Rotational levels of ⁸⁴Kr³⁵Cl⁺ up to J = 80

For the ¹Σ⁺ state of ⁸⁴Kr³⁵Cl⁺, let ρ = r/(2.171 Å) > 0 be the scaled bond length and z = 1 − 1/ρ. At rotational quantum number J, in cm⁻¹,

H_J = 0.1449(−d²/dρ² + J(J + 1)/ρ²) + V, V = 276200z² − 419000z³ − 235000z⁴ − 1357000z⁵ + 20000000z⁶.

The constant B = 0.1449 belongs to the reduced mass 24.683 u. V was fitted to CCSD(T)/def2-TZVPP energies from 1.97 to 2.51 Å (rms error 2 cm⁻¹ about its unrounded minimum) and made to keep a single well outside that range; the rounded numbers define H_J.

Bound the lowest eigenvalue E(J) for J ≤ 80, and the rotational constant B₀ = 0.1449⟨1/ρ²⟩ of the J = 0 state. All claims are about this model, not about experiment.

Bounds, including the coefficients of linear ones, the range of B₀'s percentage change and any figure marked "at least", are rounded outwards (lower ones down, upper ones up). Gaps and percentages come from the printed numbers.

By Sturm's theorem V ≥ 204060z² − 0.01 for all z < 1. The right side is Kratzer's potential, 204060/ρ² − 408120/ρ + 204060. Its 1/ρ² term joins the centrifugal one, leaving a Coulomb problem at any J. With g = 204060/0.1449 = 1408281.57 and n = ½ + √(g + (J + ½)²),

E(J) ≥ 204060·(1 − g/n²) − 0.01.

At J = 0, n = 1187.210505 and E ≥ 171.8; at J = 80, n = 1189.937608 and E ≥ 1105.3. The curve 204000z², also under V and with its own g = 1407867.49, gives a lower bound β on the next level when n is raised by 1.

Trial functions ρ^p exp(−bρ) have rational moments. For J = 0 take p = 1378.15 and b = 1376, so that (2756.3 − k)⟨zᵏ⁺¹⟩ = (4.3 − 2k)⟨zᵏ⟩ + k⟨zᵏ⁻¹⟩ and ⟨z⟩ = 0.00156, ⟨z²⟩ = 0.000364239, ⟨z³⟩ = 1.17×10⁻⁶, ⟨z⁴⟩ = 3.96×10⁻⁷, ⟨z⁵⟩ = 1.17×10⁻⁹ and ⟨z⁶⟩ = 7.18×10⁻¹⁰. The kinetic energy is 0.1449·1376²/2755.3 = 99.572 and ⟨V⟩ = 100.603 − 0.491 − 0.093 − 0.002 + 0.014. The sum ε, rounded up below, is an upper bound, and with the variance σ² Temple's lower bound is ε − σ²/(β − ε).

J | Kratzer's bound | p | b | ε | σ² | β | Temple's bound
0 | 171.8 | 1378.15 | 1376 | 199.61 | 51.6 | 514.8 | 199.43
20 | 232.6 | 1377.45 | 1375 | 260.29 | 51.6 | 575.4 | 260.11
40 | 408.9 | 1376.3 | 1373 | 436.39 | 51.7 | 751.3 | 436.21
60 | 700.1 | 1374.8 | 1370 | 727.46 | 51.5 | 1041.8 | 727.29
80 | 1105.3 | 1369.8 | 1363 | 1132.77 | 51.9 | 1445.9 | 1132.59

At J = 80 the gap between the bounds, relative to the rotational energy 933.2, is 2.9% with Kratzer's curve (200 ms) and 0.019% with Temple's (70 ms, given β). Mixing in the powers ρ^(p−2) to ρ^(p+2) gives [1132.720685, 1132.720782], or 1.0×10⁻⁵% (3 ms, given β, p and b), and with ρ^(p−4) to ρ^(p+4) the gap is 1.1×10⁻⁷% (6 ms). Those nine functions give 199.560062 ≤ E(0) ≤ 199.560063, 260.237218 ≤ E(20) ≤ 260.237220, 436.337216 ≤ E(40) ≤ 436.337217, 727.412609 ≤ E(60) ≤ 727.412610 and 1132.720767 ≤ E(80) ≤ 1132.720768.

H_J is linear in λ = J(J + 1), so E is a minimum of linear functions and concave in λ. It lies above the chord from λ = 0 to 6480, and below the line given by the J = 0 trial function, whose ⟨1/ρ²⟩ is 2752²/(2756.3·2755.3). For all 81 values of J at once,

199.56 + 0.144006λ ≤ E(J) ≤ 199.61 + 0.144501λ.

At J = 40 (λ = 1640) this reads 435.72984 ≤ E ≤ 436.59164. The chord loses 0.61 there, against 27 for Kratzer's curve.

B₀ is the slope at λ = 0, so it lies between the slopes of the chords on either side. The operator is just as well defined for the unphysical λ = ±¼. Thirteen functions give E ≥ 199.5239372814 at λ = −¼, E ≤ 199.5600626507 at 0 and E ≥ 199.5961880103 at ¼, so 0.144501438 ≤ B₀ ≤ 0.144501478. Zero-point motion thus changes the rotational constant of ⁸⁴Kr³⁵Cl⁺ by −0.2751% to −0.2750%. Dunham's first-order estimate, with ω = 2√(0.1449·276200) and a₁ = −419000/276200 − 2, is B + 3B²(1 + a₁)/ω = 0.14450375, too high by at least 2.2×10⁻⁶.

Concavity also makes the rigid rotor E(0) + B₀λ an upper bound. Its certified excess, beside the usual centrifugal estimate (0.1449²/276200)λ², is:

J | excess | estimate
20 | [0.013445, 0.013466] | 0.0134095
40 | [0.205203, 0.205271] | 0.204456
60 | [1.02271, 1.02287] | 1.01830
80 | [3.20861, 3.20888] | 3.1920

At J = 80 the estimate is too low by at least 0.016.

Gaps and ratios use the printed bounds unless stated. Intermediate decimals and uncertified values are each rounded from full precision.